Weighted clusters for the spin-1/2 J–Q model on a 3/8-depleted face-centred cubic lattice, J = (1, 1, 1), Q = 1

Spins 1/2 sit on an infinite face-centred cubic lattice with 3/8 of its sites removed. Its 3D cell has five sites (A1 to A3, B, C), and B(−1,1,0) is B shifted by (−1,1,0) cells. Each cell's 18 bonds form three symmetry classes:
class 1, J₁ = 1: A1–B, A1–B(−1,1,0), A2–B, A2–B(−1,0,0), A3–B, A3–B(−1,0,−1) (making a connected net)
class 2, J₂ = 1: A1–C, A1–C(0,0,1), A2–C(0,−1,0), A2–C(0,0,1), A3–C, A3–C(0,−1,0) (making sheets)
class 3, J₃ = 1: A1–A2, A1–A2(0,1,0), A1–A3, A1–A3(0,1,1), A2–A3, A2–A3(0,0,1) (making sheets)
H = Σ J Sᵢ·Sⱼ − Q Σ R counts each bond once, with Q = 1 and ħ = 1. Each cell has a term R on the rings A1–B(−1,1,0)–A2(0,1,0)–C, A1–B(−1,1,0)–A3(0,1,1)–C(0,0,1), A1–B–A2–C(0,0,1), A1–B–A3–C, A2–B(−1,0,0)–A3(0,0,1)–C(0,0,1) and A2–B–A3–C(0,−1,0). On a ring 1–2–3–4, R = Π₁₂Π₃₄ + Π₁₄Π₂₃, with the singlet projector Πᵢⱼ = 1/4 − Sᵢ·Sⱼ. Bound the ground-state energy per site, e.

Bounds are rounded outwards (lower ones down, upper ones up). Unless stated otherwise, gaps and percentages come from the printed numbers.

Let c₁, c₂, c₃ be the means of ⟨S·S⟩ over each class and r that of ⟨R⟩ over the rings. Then e = 1.2 c₁ + 1.2 c₂ + 1.2 c₃ − 1.2 r. One bond has S·S = −3/4, 1/4 at total spin 0, 1, with levels −0.75, 0.25. R lies between 0 and 3/2. Term by term, e ≥ −(18/5) × 0.75 − (6/5) × 1.5 = −4.5000.

Any state bounds e from above. These repeat a unit along the given cell vectors, perhaps with commuting or disjoint gates on top, so that interval arithmetic can evaluate them on the infinite lattice.
optimized unit | repeated by | e ≤
five unentangled spins | (1,0,0) (0,1,0) (0,0,1) | −0.9 + 10⁻⁶
one 15-site cluster | (1,0,0) (1,−1,1) (0,1,2) | −1.1499
one 15-site cluster joined by three 4-site gates | (1,0,0) (1,−1,1) (0,1,2) | −1.2588

For Anderson's cluster bound, spread one cell's total couplings, 6 for c₁, 6 for c₂, 6 for c₃ and −6 for r, over the matching terms in a cluster, to make an operator W. Averaged over its symmetry copies, ⟨W⟩ = 5e in the ground state, so e ≥ λ/5 for its lowest eigenvalue λ. The weights can be tuned, and other terms added with weights that cancel over equivalent places, since neither changes that average. These are six of 50 clusters tried with tuned weights, each the best trade-off of bound and simplicity in its size range, except V, picked as a weaker contrast:
I, A1 with five of its eight neighbours: A1, B(−1,1,0), A2(0,1,0), A3(0,1,1), C, C(0,0,1)
II, A1 with six of its eight neighbours: A1, B(−1,1,0), A2(0,1,0), A3(0,1,1), C, C(0,0,1), B
III, a triangle with eight of its twelve neighbours: A1, A3, C, A2(0,1,0), A2(0,0,−1), B(−1,1,0), B(−1,0,−1), A1(0,−1,−1), A3(0,1,1), A1(0,0,−1), A3(0,1,0)
IV, a triangle with nine of its twelve neighbours and one further site: A1, A3, C, B, A2(0,1,0), A2(0,0,−1), B(−1,1,0), B(−1,0,−1), A1(0,−1,−1), A3(0,1,1), A1(0,0,−1), A3(0,1,0), B(−1,1,−1)
V, C with its six neighbours and six further sites: C, A1, A3, A1(0,0,−1), A2(0,1,0), A2(0,0,−1), A3(0,1,0), B, B(0,1,0), B(0,0,−1), B(−1,1,0), B(−1,0,−1), B(−1,1,−1)
VI, a triangle with ten of its twelve neighbours and one further site: A1, A3, C, B, A2, A2(0,1,0), A2(0,0,−1), B(−1,1,0), B(−1,0,−1), A1(0,−1,−1), A3(0,1,1), A2(1,0,0), A1(0,0,−1), A3(0,1,0)

The table has certified lower bounds on e, with the number of free weights in brackets. The gap is from a row's best bound to the best trial state's energy, relative to 1.1088, that state's depth below the infinite-temperature energy −0.15.
cluster | sites | bonds by class | equal weights | tuned weights | added pair terms | added four-site terms | gap | seconds
I | 6 | 3+4+3 | −2.4598 | −2.0699 (3) | none free | −2.0683 (9) | 73% | <0.1
II | 7 | 4+4+3 | −2.3637 | −1.8330 (4) | −1.8289 (5) | −1.7949 (14) | 48% | 0.1
III | 11 | 6+6+10 | −2.1049 | −1.6828 (9) | −1.6693 (16) | not run | 37% | 0.4
IV | 13 | 10+6+10 | −1.9158 | −1.6396 (13) | −1.6234 (29) | not run | 33% | 2
V | 13 | 12+6+6 | −1.7033 | none free | none free | none free | 40% | 0.2
VI | 14 | 10+6+12 | −2.0266 | −1.5887 (14) | −1.5678 (31) | not run | 28% | 4
On VI, tuned weights close 57% of the gap from −2.0266 and added pair terms 2.7%. The 11 sites of III beat the 13 of V by 0.034.

Number the sites of VI from 1 to 14. Each row's terms share its weight evenly.
for | terms | equal weight | mean in a ground state of that W | tuned weight
c₁ | 1–4, 2–4 | 1.2 | −0.466 | 4.39
c₁ | 1–8, 2–9 | 1.2 | −0.204 | −1.5
c₁ | 4–5 | 0.6 | 0.057 | 2.64
c₁ | 4–12 | 0.6 | −0.166 | 1.83
c₁ | 6–8, 7–9 | 1.2 | −0.692 | −1.97
c₁ | 8–11, 9–10 | 1.2 | 0.035 | 0.61
c₂ | 1–3, 2–3 | 2 | −0.451 | −0.62
c₂ | 3–6, 3–7 | 2 | −0.178 | 1.26
c₂ | 3–13, 3–14 | 2 | −0.001 | 5.36
c₃ | 1–2 | 0.5 | 0.228 | 1.19
c₃ | 1–5, 2–5 | 1 | −0.057 | 2.08
c₃ | 1–6, 2–7 | 1 | 0.153 | 0.93
c₃ | 1–11, 2–10 | 1 | −0.093 | 0.31
c₃ | 6–11, 7–10 | 1 | −0.042 | 0.08
c₃ | 6–14, 7–13 | 1 | −0.068 | 0.64
c₃ | 13–14 | 0.5 | −0.737 | 0.77
r | 1–4–2–3 | −2 | 1.317 | −1.39
r | 1–8–6–3, 7–9–2–3 | −4 | 1.055 | −4.61
Equal weights let c₃ be −0.737 on 13–14 but 0.228 on the equivalent 1–2. Tuning gives these two terms the weights 0.77 and 1.2, and both means become 0.029 in a mixture of the tuned W's lowest states. For total Sᶻ = 0, 1, 2, 3, 4, W's lowest levels are −7.9439, −7.9439, −7.9412, −7.9105, −7.2314, and no other sector goes below the least of them. With these rounded weights, interval Cholesky factorization proves W ≥ −7.9439, so e ≥ −1.5888. The table's −1.5887 comes from a separate certificate, with the weights tuned to seven decimals.

That optimum still tells apart operators that the lattice makes equivalent. Added terms equalize the sets (a), (b) and (c) in turn, each the best of up to four tried, using nine of the 17 further free weights.
set | added terms | mean just before its turn | weight
(a) | S·S on 1–7, 2–6 | 0.039 | −0.4
(a) | S·S on 1–14, 2–13 | 0.078 | −0.16
(a) | S·S on 5–10, 5–11 | 0.003 | −0.28
(a) | S·S on 6–13, 7–14 | 0.179 | 0.84
(b) | S·S on 1–9, 2–8 | 0.003 | 0.26
(b) | S·S on 4–6, 4–7 | 0.020 | 0.62
(b) | S·S on 4–10, 4–11 | −0.054 | −0.48
(b) | S·S on 5–8, 5–9 | −0.069 | −0.44
(b) | S·S on 8–14, 9–13 | 0.011 | 0.04
(c) | S·S on 4–13, 4–14 | −0.019 | 0.06
(c) | S·S on 6–9, 7–8 | −0.052 | −0.21
(c) | S·S on 8–13, 9–14 | 0.005 | 0.15
The 18 earlier weights are now 3.28, −0.78, 2.7, 1.77, −1.59, 0.62, −1.52, 2.17, 5.35, 1.2, 1.89, 1.12, 0.17, 0.15, 0.76, 0.71, −2.38, −3.62. With this rounding, W ≥ −7.8459, so e ≥ −1.5692, a gain of 0.0196. With unrounded weights, the three steps bring 56%, 38% and 6% of the gain. The table's −1.5678 comes from a separate certificate, with all 31 free weights tuned to seven decimals.

The best lower bound is the table's entry for VI with added pair terms, whose certificate isn't printed. So −1.5678 ≤ e ≤ −1.2588, which is 0.3588 to 0.6678 below the unentangled state's −0.9. Diagonalizing 20 sites with periods (1,1,1) (1,−1,1) (1,−1,−1) gives an uncertified −1.3655.
uncertified mean | optimum of cluster VI | best trial state | difference × coefficient in e
c₁ | −0.3134 | −0.2921 | 0.0256
c₂ | −0.2501 | −0.2937 | −0.0523
c₃ | 0.0552 | 0.1963 | 0.1693
r | 0.7981 | 0.6596 | 0.1662
The last column adds up to 0.3088, which differs from cluster VI's gap of 0.3090 owing to rounding.

Retuning cluster IV, without added terms, at other values of Q gives these bounds, beside its uncertified means:
Q | e ≥ | c₁ | c₂ | c₃ | r
0.25 | −0.9225 | −0.30 | −0.23 | −0.06 | 0.73
0.5 | −1.1479 | −0.32 | −0.24 | −0.02 | 0.77
0.75 | −1.3857 | −0.36 | −0.26 | 0.08 | 0.83
1.25 | −1.8976 | −0.39 | −0.28 | 0.16 | 0.86
1.5 | −2.1571 | −0.39 | −0.28 | 0.17 | 0.87
2 | −2.6778 | −0.39 | −0.28 | 0.17 | 0.87
Used as a trial state at another Q, the original ground state has energy e + (−1.2 r)(Q − 1), which can't be below that row's bound. Since e ≤ −1.2588, Q = 2 gives r ≤ (−2.6778 + 1.2588)/(−1.2) ≤ 1.183 and Q = 0.25 gives r ≥ (−0.9225 + 1.2588)/0.9 ≥ 0.373.